Temple and Schur bounds for Fe₄ as a sulfide-bridged chain

Sites 1, 4 are Fe³⁺ (s = 5/2); sites 2, 3 are Fe²⁺ (s = 2). H = Σ J Sᵢ·Sⱼ over 3 bonds (model values, cm⁻¹):
J = 150 on 1–2, 3–4
J = 50 on 2–3
Bound E(S), the lowest energy of total spin S, and find the ground state's spin.

Bounds are rounded outwards (lower ones down, upper ones up), and the squared elements w and the terms of Schur's sum are rounded up. Errors and differences come from the printed numbers.

With S(…) summing spins, H is H₀ = 150 S₁·S₂ + 150 S₃·S₄ plus V = 50 S₂·S₃. If S(1,2) and S(3,4) have spins a and b, H₀ has Kambe's levels ε = 75 a(a+1) + 75 b(b+1) − 2212.5. Also 50 S₂·S₃ ≥ −50×2×(2 + 1) = −300.

By Weyl, a sector's nth level is at least its nth ε − 300; ρ is this bound for n = 2. Its first Kambe state has ⟨H⟩ = η ≥ E, where each bond of V adds J × projection factors × the dot product of the groups it joins. V's squared elements w to other states follow from 6j symbols, and only nonzero ones are listed. Temple gives E ≥ η − Σw/(ρ − η) if η < ρ. The Schur complement gives E ≥ L if L < ρ and Σ w/(ε − 300 − L) ≤ η − L.

S = 0, 5 multiplets: (a, b) = (1/2, 1/2) at ε = −2100, (3/2, 3/2) at −1650, (5/2, 5/2) at −900, (7/2, 7/2) at 150, …
  η = −2100 + 50×(−4/3)×(−4/3)×(−3/4) = −6500/3, between −2166.67 and −2166.66, and ρ = −1950.
  To (3/2, 3/2) at −1650: w = 50²×98/9 < 27223
  Temple: E ≥ −2166.67 − 27223/216.66 ≥ −2292.4.
  Schur: L = −2255.8 works, as 27223/305.8 ≤ 89.03 ≤ 89.13.

S = 1, 13 multiplets: (a, b) = (1/2, 1/2) at ε = −2100, (1/2, 3/2) at −1875, (3/2, 1/2) at −1875, (3/2, 3/2) at −1650, …
  η = −2100 + 50×(−4/3)×(−4/3)×(1/4) = −18700/9, between −2077.78 and −2077.77, and ρ = −2175.
  To (1/2, 3/2) at −1875: w = 50²×224/81 < 6914
  To (3/2, 1/2) at −1875: w = 50²×224/81 < 6914
  To (3/2, 3/2) at −1650: w = 50²×490/81 < 15124
  Temple fails, as η ≥ ρ.
  Schur: L = −2270.3 works, as 6914/95.3 + 6914/95.3 + 15124/320.3 ≤ 72.55 + 72.55 + 47.22 = 192.32 ≤ 192.52.

S = 2, 18 multiplets: (a, b) = (1/2, 3/2) at ε = −1875, (3/2, 1/2) at −1875, (3/2, 3/2) at −1650, (1/2, 5/2) at −1500, …
  η = −1875 + 50×(−4/3)×(2/15)×(3/4) = −5645/3, between −1881.67 and −1881.66. The lowest ε is degenerate, so Weyl's E ≥ −2175 stands.

Diagonalization certifies −2216.521 ≤ E(0) ≤ −2216.520. Errors from that upper end, relative to η − E ≈ −2166.66 + 2216.52 = 49.86, with Schur and Ritz keeping the lowest Kambe states exactly:
  Weyl: ≥ −2400 (368%)
  Temple: ≥ −2292.4 (152%)
  1 state: ≥ −2255.8 (79%), ≤ −2166.66 (100%)
  2 states: ≥ −2216.87 (0.70%), ≤ −2215.1 (2.8%)
  3 states: ≥ −2216.522 (<0.01%), ≤ −2216.514 (0.012%)
Second-order perturbation theory, −2166.66 − 27223/450 ≈ −2227.2, is too low by 21% of η − E.

For other spins Weyl gives E(3) ≥ −1950 from (3/2, 3/2), E(4) ≥ −1575 from (3/2, 5/2), E(5) ≥ −1200 from (5/2, 5/2), and no less for the rest. That leaves S = 0 and 1 open. With every sector diagonalized, E(0) ≤ −2216.52 and any other spin has E ≥ −2169.31, so 0 is lowest, by at least 47.21 cm⁻¹.